Proving the ground-state spin of a square antiprism as a hopping varies

The eight sites have one orbital each, and the 16 bonds are 1–2–…–8, 1–3, 1–7, 1–8, 2–4, 2–8, 3–5, 4–6, 5–7 and 6–8. The Hamiltonian is H = −t Σ hᵢⱼ + U Σ nᵢ↑nᵢ↓, where hᵢⱼ = Σσ (c†ᵢσ cⱼσ + h.c.) hops along a bond. Here t = 1 and U = 4, so energies are in units of t.

Let H(λ) be this Hamiltonian with the hopping on 1–3 multiplied by λ. E(S) is the finite model's lowest energy with four electrons and total spin S. Which spin is lowest at each point of 0.2 ≤ λ ≤ 2.4?

Lower bounds are rounded down, intervals where the spin is proved are rounded inwards, and those that contain a crossing outwards. Percentages come from the printed intervals.

Values on a grid prove nothing in between, but each E is a minimum of functions linear in λ, and so is concave. It therefore lies above the chord through any two lower bounds, between their points, and below the straight line ⟨H(λ)⟩ of any one trial state, whose slope is that state's hopping energy on the scaled bonds per unit λ. The lower bounds below come from verified Cholesky factorizations (the numbers of multiplets are 336 for S = 0 and 378 for S = 1; 0.5 s in all), and the lines from the lowest state at each point, rounded upwards.

λ | E(0) ≥ | line above E(0) | E(1) ≥ | line above E(1) | other spins ≥
0.2 | −9.5153 | −9.5825 + 0.3365λ | −9.4611 | −9.4293 − 0.1582λ | −6.5271
0.31 | −9.4812 | −9.5686 + 0.2824λ | −9.4810 | −9.4175 − 0.2044λ | −6.5558
0.4 | −9.4579 | −9.5515 + 0.2342λ | −9.5011 | −9.4041 − 0.2422λ | −6.5825
1 | −9.4772 | −8.9844 − 0.4927λ | −9.7208 | −9.2338 − 0.4869λ | −6.8285
1.8 | −10.2190 | −8.1803 − 1.1325λ | −10.2281 | −8.8382 − 0.772λ | −7.3043
1.83 | −10.2531 | −8.1658 − 1.1404λ | −10.2514 | −8.8207 − 0.7817λ | −7.3247
2.4 | −10.9416 | −7.8909 − 1.271λ | −10.7464 | −8.4633 − 0.9512λ | −7.7372

The lines above E(1) from λ = 1 and 1.8 meet at λ ≈ 1.3876, at a height of −9.9094. The nearest rival chord, under E(0), is at −9.8366 there and clears both ends too, so S = 1 on that whole interval. Between λ = 2.4 and 1.83, the chord under E(1) minus the line −7.8909 − 1.271λ above E(0) goes from 0.1949 to −0.03457, which gives S = 0 from 2.4 down to 1.916. Between λ = 0.4 and 0.31, the chord under E(0) minus the line −9.4041 − 0.2422λ above E(1) goes from 0.04308 to −0.002018, which gives S = 1 from 0.4 down to 0.315. The points were chosen one at a time, each near the middle of a long stretch that was still open. Using every interval's chords and the lines from its two ends, they decide this much:

point added | proved | share of the range left open
0.2 and 2.4 | S = 0 on (0.2, 0.25) and (2.12, 2.4) | 85%
1 | S = 0 on (0.2, 0.28) and (2.04, 2.4); S = 1 on (0.47, 1.43) | 36%
1.8 | S = 0 on (0.2, 0.28) and (1.84, 2.4); S = 1 on (0.47, 1.82) | 9.5%
0.4 | S = 0 on (0.2, 0.3) and (1.835, 2.4); S = 1 on (0.319, 1.82) | 1.5%
0.31 | S = 0 on (0.2, 0.31) and (1.835, 2.4); S = 1 on (0.311, 1.82) | 0.73%
1.83 | S = 0 on (0.2, 0.3101) and (1.8262, 2.4); S = 1 on (0.3108, 1.8246) | 0.10%

The singlet and the triplet cross somewhere in 0.3101 ≤ λ ≤ 0.3108. At λ = 0.31 their lines' slopes are 0.2824 and −0.2044, so raising λ favours the triplet. The triplet and the singlet cross somewhere in 1.8246 ≤ λ ≤ 1.8262. At λ = 1.83 their lines' slopes are −0.7817 and −1.1404, so raising λ favours the singlet.